Temple and Schur bounds for Cr₃V₂ as a 5-site fragment of the triangular lattice

Sites 1, 3 are V⁴⁺ (s = 1/2); sites 2, 4, 5 are Cr³⁺ (s = 3/2). H = Σ J Sᵢ·Sⱼ over 5 bonds (model values, cm⁻¹):
J = 200 on 1–3
J = 18 on 2–5
J = 16 on 4–5
J = 11 on 3–4
J = 9 on 1–4
Bound E(S), the lowest energy of total spin S, and find the ground state's spin.

Bounds are rounded outwards (lower ones down, upper ones up), and the squared elements w and the terms of Schur's sum are rounded up. Errors and differences come from the printed numbers.

With S(…) summing spins, H is H₀ = 200 S₁·S₃ + 16 S(2,4)·S₅ plus V = 9 S₁·S₄ + 2 S₂·S₅ + 11 S₃·S₄. If S(1,3), S(2,4) and S(2,4,5) have spins a, b and c, H₀ has Kambe's levels ε = 100 a(a+1) − 8 b(b+1) + 8 c(c+1) − 180. Piece by piece,
  9 S₄·S(1,3) ≥ −9×1×(3/2 + 1) = −22.5
  2 S₂·S₅ ≥ −2×(3/2)×(3/2 + 1) = −7.5
  2 S₃·S₄ ≥ −2×(1/2)×(3/2 + 1) = −2.5
Pairs in several pieces get their full J: 9 + 2 = 11 on 3–4. So V ≥ −22.5 − 7.5 − 2.5 = −32.5.

By Weyl, a sector's nth level is at least its nth ε − 32.5; ρ is this bound for n = 2. Its first Kambe state has ⟨H⟩ = η ≥ E, where each bond of V adds J × projection factors × the dot product of the groups it joins. V's squared elements w to other states follow from 6j symbols, and only nonzero ones are listed. Temple gives E ≥ η − Σw/(ρ − η) if η < ρ. The Schur complement gives E ≥ L if L < ρ and Σ w/(ε − 32.5 − L) ≤ η − L.

S = 3/2, 13 multiplets: (a, b, c) = (0, 3, 3/2) at ε = −246, (0, 2, 3/2) at −198, (0, 1, 3/2) at −166, (0, 0, 3/2) at −150, …
  η = −246 + 0 + 2×(1/2)×(−6) + 0 = −252, and ρ = −230.5.
  To (0, 2, 3/2) at −198: w = 2²×63/80 = 3.15
  To (1, 3, 3/2) at −46: w = (9 − 11)²×3/5 = 2.4
  To (1, 2, 1/2) at −22: w = (9 − 11)²×21/160 = 0.525
  To (1, 3, 5/2) at −6: w = (9 − 11)²×3/20 = 0.6
  To (1, 2, 3/2) at 2: w = (9 − 11)²×21/400 = 0.21
  To (1, 2, 5/2) at 42: w = (9 − 11)²×3/800 = 0.015
  Temple: E ≥ −252 − 6.9/21.5 ≥ −252.3210.
  Schur: L = −252.1657 works, as 3.15/21.6657 + 2.4/173.6657 + 0.525/197.6657 + 0.6/213.6657 + 0.21/221.6657 + 0.015/261.6657 ≤ 0.1454 + 0.01382 + 0.00266 + 0.00281 + 0.00095 + 0.00006 = 0.1657 ≤ 0.1657.

S = 1/2, 8 multiplets: (a, b, c) = (0, 2, 1/2) at ε = −222, (0, 1, 1/2) at −190, (1, 3, 3/2) at −46, (1, 2, 1/2) at −22, …
  η = −222 + 0 + 2×(1/2)×(−9/2) + 0 = −226.5, and ρ = −222.5.
  To (0, 1, 1/2) at −190: w = 2²×3/4 = 3
  To (1, 3, 3/2) at −46: w = (9 − 11)²×21/80 = 1.05
  To (1, 2, 1/2) at −22: w = (9 − 11)²×3/16 = 0.75
  To (1, 2, 3/2) at 2: w = (9 − 11)²×3/16 = 0.75
  To (1, 1, 1/2) at 10: w = (9 − 11)²×1/4 = 1
  To (1, 1, 3/2) at 34: w = (9 − 11)²×1/20 = 0.2
  Temple: E ≥ −226.5 − 6.75/4 ≥ −228.1875.
  Schur: L = −227.1642 works, as 3/4.6642 + 1.05/148.6642 + 0.75/172.6642 + 0.75/196.6642 + 1/204.6642 + 0.2/228.6642 ≤ 0.643198 + 0.007063 + 0.004344 + 0.003814 + 0.004887 + 0.000875 = 0.664181 ≤ 0.6642.

S = 5/2, 12 multiplets: (a, b, c) = (0, 3, 5/2) at ε = −206, (0, 2, 5/2) at −158, (0, 1, 5/2) at −126, (1, 3, 3/2) at −46, …
  η = −206 + 0 + 2×(1/2)×(−7/2) + 0 = −209.5, and ρ = −190.5.
  To (0, 2, 5/2) at −158: w = 2²×8/5 = 6.4
  To (1, 3, 3/2) at −46: w = (9 − 11)²×1/10 = 0.4
  To (1, 3, 5/2) at −6: w = (9 − 11)²×289/560 < 2.065
  To (1, 2, 3/2) at 2: w = (9 − 11)²×7/50 = 0.56
  To (1, 2, 5/2) at 42: w = (9 − 11)²×8/175 < 0.1829
  To (1, 3, 7/2) at 50: w = (9 − 11)²×15/112 < 0.5358
  To (1, 2, 7/2) at 98: w = (9 − 11)²×1/560 < 0.007143
  Temple: E ≥ −209.5 − 10.150843/19 ≥ −210.0343.
  Schur: L = −209.8522 works, as 6.4/19.3522 + 0.4/131.3522 + 2.065/171.3522 + 0.56/179.3522 + 0.1829/219.3522 + 0.5358/227.3522 + 0.007143/275.3522 ≤ 0.33072 + 0.00305 + 0.01206 + 0.00313 + 0.00084 + 0.00236 + 0.00003 = 0.35219 ≤ 0.3522.

Diagonalization certifies −252.080491 ≤ E(3/2) ≤ −252.080490. Errors from that upper end, relative to η − E ≈ −252 + 252.08049 = 0.08049, with Schur and Ritz keeping the lowest Kambe states exactly:
  Weyl: ≥ −278.5 (32823%)
  Temple: ≥ −252.3210 (299%)
  1 state: ≥ −252.1657 (106%), ≤ −252 (100%)
  2 states: ≥ −252.0823 (2.2%), ≤ −252.0616 (23%)
  3 states: ≥ −252.0822 (2.1%), ≤ −252.0618 (23%)
  5 states: ≥ −252.08119 (0.87%), ≤ −252.0745 (7.4%)
  9 states: ≥ −252.080496 (<0.01%), ≤ −252.080405 (0.11%)
Second-order perturbation theory, −252 − 3.15/48 − 2.4/200 − 0.525/224 − 0.6/240 − 0.21/248 − 0.015/288 ≈ −252.0834, is too low by 3.6% of η − E.

For other spins Weyl gives E(7/2) ≥ −182.5 from (0, 3, 7/2), E(9/2) ≥ −110.5 from (0, 3, 9/2), E(11/2) ≥ 89.5 from (1, 3, 9/2). So S = 3/2 is lowest, by between −227.1642 + 252.08049 = 24.91629 and −226.5 + 252.080491 = 25.580491 cm⁻¹.